Bound states of a network with eight attractive vertices and four leads

The wires are CF, DK, FH, HJ of length 1; AC, AD, BE, CJ, HI of length 2; AB, EG, IK, IL, JK of length 3. Half-infinite leads start at C, E, H and I. A continuous ψ has the energy ∫ψ′² + Σαψ(vertex)², with α = −2 at A, B, D, E, F, G, H and L; α = 0 at C, I, J and K. Count the levels λ = −κ² below the continuum, and bound them.

Bounds on λ and κ are rounded outwards (lower ones down, upper ones up), and for the supersolution κ coth κℓ is rounded down and κ/sinh κℓ up. Percentages and factors come from the printed bounds, and are rounded up.

For given vertex values, named after the vertices, the least energy is approached with ψ linear on the wires and nearly constant on the leads:

−2A²/3 − 7B²/6 + 2C² − D²/2 − 7E²/6 − 5G²/3 + H²/2 + 7I²/6 + 11J²/6 + 5K²/3 − 5L²/3 − 2AB/3 − AC − AD − BE − 2CF − CJ − 2DK − 2EG/3 − 2FH − HI − 2HJ − 2IK/3 − 2IL/3 − 2JK/3
= −(5/3)(G + E/5)² − (11/10)(E + 5B/11)² − (31/33)(B + 11A/31)² − (5/3)(L + I/5)² − (17/31)(A + 31C/34 + 31D/34)² − (3/68)(D − 31C/3 + 68K/3)² + (37/30)(I − 15H/37 − 10K/37)² + (43/6)(C − 6F/43 − 3J/43 − 62K/43)² − (6/43)(F + 43H/6 + J/2 + 31K/3)² + (1657/222)(H − 111J/1657 + 2264K/1657)² + (8947/4971)(J + 1739K/8947)² + (91628/8947)K².

With seven negative squares, there are exactly seven negative levels.

Cutting every wire at its midpoint lowers all levels, and forcing ψ = 0 at a vertex's neighbours raises the lowest. Either way, each attractive vertex is left at the centre of a star, whose κ solves one equation.

vertex | cut star | pinned star
A | κ[2 tanh(κ) + tanh(3κ/2)] = 2, κ ≤ 0.879 | κ[2 coth(2κ) + coth(3κ)] = 2, κ ≥ 0.566
B | κ[tanh(κ) + tanh(3κ/2)] = 2, κ ≤ 1.142 | κ[coth(2κ) + coth(3κ)] = 2, κ ≥ 0.977
D | κ[tanh(κ/2) + tanh(κ)] = 2, κ ≤ 1.362 | κ[coth(κ) + coth(2κ)] = 2, κ ≥ 0.742
E | κ[1 + tanh(κ) + tanh(3κ/2)] = 2, κ ≤ 0.801 | κ[1 + coth(2κ) + coth(3κ)] = 2, κ ≥ 0.618
F | κ[2 tanh(κ/2)] = 2, κ ≤ 1.544 | unbound: Σ1/ℓ = 2 ≥ 2
G, L | κ[tanh(3κ/2)] = 2, κ ≤ 2.01 | κ[coth(3κ)] = 2, κ ≥ 1.99
H | κ[1 + 2 tanh(κ/2) + tanh(κ)] = 2, κ ≤ 0.818 | unbound: Σ1/ℓ = 5/2 ≥ 2

So −4.05 ≤ λ₁ ≤ −3.96.

For given vertex values, the least energy plus κ²∫ψ² is a quadratic form. Its matrix Q has the diagonal α + κ×(leads) + Σκ coth κℓ and the off-diagonals −κ/sinh κℓ. At κ = 2.01, (κ coth κℓ, κ/sinh κℓ) is (2.083, 0.549) for ℓ = 1; (2.011, 0.073) for ℓ = 2; (2.010, 0.010) for ℓ = 3. Rounded down and applied to (1, 1, 1, 1, 1, 1, 20, 1, 1, 1, 1, 1), Q gives

A: 4.032×1 − 0.010×1 − 0.073×(1 + 1) = 3.876
B: 2.021×1 − 0.010×1 − 0.073×1 = 1.938
C: 8.115×1 − 0.073×(1 + 1) − 0.549×1 = 7.42
D: 2.094×1 − 0.073×1 − 0.549×1 = 1.472
E: 4.031×1 − 0.073×1 − 0.010×20 = 3.758
F: 2.166×1 − 0.549×(1 + 1) = 1.068
G: 0.010×20 − 0.010×1 = 0.19
H: 6.187×1 − 0.549×(1 + 1) − 0.073×1 = 5.016
I: 8.041×1 − 0.073×1 − 0.010×(1 + 1) = 7.948
J: 6.104×1 − 0.073×1 − 0.549×1 − 0.010×1 = 5.472
K: 6.103×1 − 0.549×1 − 0.010×(1 + 1) = 5.534
L: 0.010×1 − 0.010×1 = 0

Such a positive vector with no negative row (a supersolution) makes Q positive semidefinite, so λ₁ ≥ −4.0401. In general Q has one negative pivot for each level below −κ². Take the pivots from A to L.

At κ = 2.001 they are 4.01, 2.00, 8.08, 2.08, 4.00, 2.11, 0.0010, 6.01, 8.00, 6.03, 5.93, 0.0010, and at 1.999 the negative ones are G's −0.0010 and L's −0.00099, so −4.0041 ≤ λ₁ ≤ −3.9960.
At κ = 2 they are 4.00, 2.00, 8.08, 2.07, 4.00, 2.11, −8.2×10⁻⁹, 6.01, 8.00, 6.02, 5.93, 1.2×10⁻⁵, and at 1.999 the negative ones are G's −0.0010 and L's −0.00099, so −4.0000 ≤ λ₂ ≤ −3.9960.
At κ = 1.02 they are 1.13, 0.071, 4.38, 0.307, 0.055, 0.478, −1.15, 1.23, 4.07, 2.65, 0.041, −0.978, and at 1.019 the negative ones are G's −1.5, K's −1.5 and L's −0.98, so −1.0404 ≤ λ₃ ≤ −1.0383.
At κ = 0.97 they are 0.998, −0.025, 4.24, 0.262, 3.75, 0.415, −1.03, 0.795, 3.83, 2.02, 0.0045, −1.03, and at 0.969 the negative ones are B's −0.027, G's −1.0, K's −0.030 and L's −1.0, so −0.9409 ≤ λ₄ ≤ −0.9389.
At κ = 0.927 they are 0.881, −0.107, 4.06, 0.157, 1.58, 0.353, −1.07, 0.300, 3.47, −0.693, 0.087, −1.10, and at 0.926 the negative ones are B's −0.11, G's −1.1, J's −0.90, K's −0.31 and L's −1.1, so −0.8594 ≤ λ₅ ≤ −0.8574.
At κ = 0.538 they are −0.059, 0.112, −16.4, 3.31, 0.011, −0.186, −4.67, 7.44, 2.36, 2.44, 0.072, −1.46, and at 0.537 the negative ones are A's −0.061, C's −22, F's −0.20, G's −5.4, K's −0.068 and L's −1.4, so −0.2895 ≤ λ₆ ≤ −0.2883.
At κ = 0.398 they are −0.319, −0.699, 3.49, 0.291, −0.364, −0.338, −1.32, 3.94, 1.90, 2.12, 0.016, −1.85, and at 0.397 the negative ones are A's −0.32, B's −0.70, E's −0.37, F's −0.34, G's −1.3, K's −0.016 and L's −1.3, so −0.15841 ≤ λ₇ ≤ −0.15760.

Against those upper bounds, κ² of the deepest cut stars overstates the binding energies by at most 1.2%, 1.2%, a factor of 2.3, 98%, 53%, a factor of 2.7 and a factor of 4.3, and the supersolution, with κ set just above the numerical ground state's, overstates the first by at most 1.2%.